Gap of a frustration-free condensate with 4 modes

N bosons with annihilators a, b, c, d have the Hamiltonian H/N, where H = B₁†B₁ + B₂†B₂ + B₃†B₃ + B₄†B₄ + 2B₅†B₅ + B₆†B₆ + B₇†B₇ and
B₁ = 2a² − bc
B₂ = 2a² − bd
B₃ = ab − bd
B₄ = ab − 2d²
B₅ = b² − 4c²
B₆ = bc − 2c²
B₇ = bc − 2d²
Bound the least nonzero level Δ as N → ∞.

All bounds are rounded outwards (lower ones down, upper ones up). The percentage width comes from the printed bounds.

H is a sum of positive terms hᵢⱼ, one for each pair of particles. On monomials in the creation operators it acts by differentiation, and is an integer matrix. Two particles: H = [[16,0,0,−2,−2,0,0], [0,2,0,0,−1,0,−4], [0,0,4,0,0,−16,0], [−4,0,0,3,0,−4,−4], [−4,−1,0,0,2,0,0], [0,0,−16,−2,0,72,0], [0,−2,0,−2,0,0,16]] on a²,ab,b²,bc,bd,c²,d²; and H = 0 on any other pair. So a pair term has norm at most 75.682.

Upper bounds. A condensate φ on which every B vanishes has zero energy. Move one boson to an eigenvector of the weighted sum of ∇B∇Bᵀ/|φ|². That state is an eigenstate of H/N up to an error of order 1/√N, so each nonzero eigenvalue x is at least Δ. For example, by amplitudes a:b:c:d,
1:2:1:1 has [[40,−6,−8,−20], [−6,37,−62,−6], [−8,−62,140,−8], [−20,−6,−8,40]]/7, x(7x − 60)(7x² − 197x + 668) = 0, so Δ ≤ 3.944.

Lower bounds. H² sums products of pair terms that coincide (≥ 0), share one particle (T) or are disjoint (R ≥ 0). If T + tR ≥ κH for n particles and some fixed t, averaging over the n-subsets of N particles gives T + tR(n − 3)/(N − 3) ≥ κH(N − 2)/(n − 2). For large N the left side is at most H², so Δ ≥ κ/(n − 2).

Lower bounds on Δ as n grows. Knabe's version uses only the n-particle gap ε and the pair term's norm, and the other columns are κ/(n − 2):
n | largest matrix | gap ε of H ≥ | Knabe (ε − 75.682)/(n − 2) | t = 0 | t = 1 | t = 100 | seconds
3 | 19 | 1.345 | none | fails (≈ −9.2) | fails (≈ −9.2) | fails (≈ −9.2) | 0.02
4 | 35 | 2.945 | none | fails (≈ −5.8) | fails (≈ −4.7) | fails (≈ −0.37) | 0.03
5 | 56 | 5.148 | none | fails (≈ −4.0) | fails (≈ −2.4) | 3.60 | 0.03
7 | 120 | 11.03 | none | fails (≈ −2.2) | fails (≈ −0.19) | 3.853 | 0.05
10 | 286 | 23.46 | none | fails (≈ −0.89) | 1.27 | 3.899 | 0.3

So 3.899 ≤ Δ ≤ 3.944, a width of 1.1% of the upper bound. A worst state (uncertified) at n = 10, t = 100 has mean composition 16:54:14:16%, against 14.3:57.1:14.3:14.3% for the best condensate above.